Randomly cut springs in a harmonic checkerboard lattice: the zero-point energy

Atoms of mass 1 on the infinite checkerboard lattice (a square lattice with both diagonals in every second square) have one displacement x each. A site has 4 square bonds and 2 diagonal bonds. A bond costs ½K(x_i − x_j)², with K = 1 (square) and 2 (diagonal). Independently, with probability 1/3, each bond is removed.
Bound the quantum ground-state energy per atom, e, with ħ = 1.

Bounds and ranges, including those in percent, are rounded outwards (lower ends down, upper ends up). Gaps and other percentages come from the printed bounds.

Let ξ = 1 or 0 be the factor on a bond's stiffness, so that ξ_k = ⟨ξᵏ⟩ = 2/3 for every k ≥ 1. With D the force-constant matrix in mass-weighted coordinates, e = ½ tr √D per atom. This is 1.36675 to 1.36677 if every ξ = 1, and 0 if every ξ = 0. It is jointly concave in the ξ's and, as a trace norm, jointly convex in their square roots. By Jensen's inequality, the uniform crystal with ξ = 2/3 gives e ≤ 1.116, and that with ξ = 4/9 = ⟨√ξ⟩² gives e ≥ 0.911. The latter is also the energy of two pure domains, up to rounding.

At most μ₀ = 1 mode per atom can have ω > 0. The moments μ_k = tr Dᵏ per atom are sums over closed walks on the springs. Staying on one has the weight K(1/m_i + 1/m_j), and stepping to another at the same atom ±K/m. Using one bond j times brings a factor ξ_j:
μ₁ = 8ξ₁ = 16/3
μ₂ = 24ξ₂ + 52ξ₁² = 352/9
μ₃ = 80ξ₃ + 456ξ₁ξ₂ + 240ξ₁³ = 2944/9
μ₄ = 288ξ₄ + 1984ξ₁ξ₃ + 972ξ₂² + 4472ξ₁²ξ₂ + 512ξ₁⁴ = 237488/81
μ₅ = 1088ξ₅ + 8800ξ₁ξ₄ + 8600ξ₂ξ₃ + 24760ξ₁²ξ₃ + 24120ξ₁ξ₂² + 24400ξ₁³ξ₂ − 2520ξ₁⁵ = 2221792/81

Now 2e sums ω over the modes, and μ_k sums ω²ᵏ. By Hölder's inequality, e ≤ ½√(μ₀μ₁) ≤ 1.1548 and e ≥ ½√(μ₁³/μ₂) ≥ 0.9847. Polynomials that are nonnegative for ω ≥ 0 and have no odd power beyond ω, summed over the modes, do better:
(ω − 1.5)²(ω − 3)²(ω² + 9ω + 24.75) = ω⁶ − 27ω⁴ + 379.6875ω² − 820.125ω + 501.1875 ≥ 0, so 1640.25e ≤ 501.1875μ₀ + 379.6875μ₁ − 27μ₂ + μ₃, or e ≤ 1.0958.
ω(ω − 2)²(ω − 3)²(31ω³ + 310ω² + 1111ω + 1500) = 31ω⁸ − 842ω⁶ + 8623ω⁴ − 50004ω² + 54000ω ≥ 0, so 108000e ≥ 50004μ₁ − 8623μ₂ + 842μ₃ − 31μ₄, or e ≥ 1.0552.

Such polynomials with n double roots need the moments up to μ_2n, and the best roots are Gauss nodes. The moments are exact, from an expansion in the fluctuations of ξ with the listed number of terms.
n | μ_2n/μ_(2n−1) | terms | e ≥ | e ≤ | gap/upper bound | seconds from n − 1 to n
2 | 8.96 | 228 | 1.0560 | 1.0958 | 3.6% | 0.004
3 | 9.63 | 2458 | 1.0731 | 1.0881 | 1.4% | 0.01
4 | 10.0 | 25521 | 1.0786 | 1.0859 | 0.67% | 0.1
5 | 10.3 | 257199 | 1.0810 | 1.0851 | 0.38% | 1
6 | 10.4 | 2554110 | 1.08217 | 1.08465 | 0.23% | 20
In all, 1.08217 ≤ e ≤ 1.08465.

The random mixture lies 18.7% to 19.1% above two pure domains. At other probabilities, with n = 5:
probability | μ₁ | μ₂ | e ≥ | e ≤ | excess over domains
0.1 | 7.2 | 63.72 | 1.28705 | 1.28917 | 4.6% to 4.9%
0.25 | 6 | 47.25 | 1.1591 | 1.1622 | 13.0% to 13.4%
0.5 | 4 | 25 | 0.9019 | 0.9111 | 31.9% to 33.4%
0.75 | 2 | 9.25 | 0.5341 | 0.5447 | 56.3% to 59.5%
0.9 | 0.8 | 2.92 | 0.23202 | 0.23278 | 69.7% to 70.4%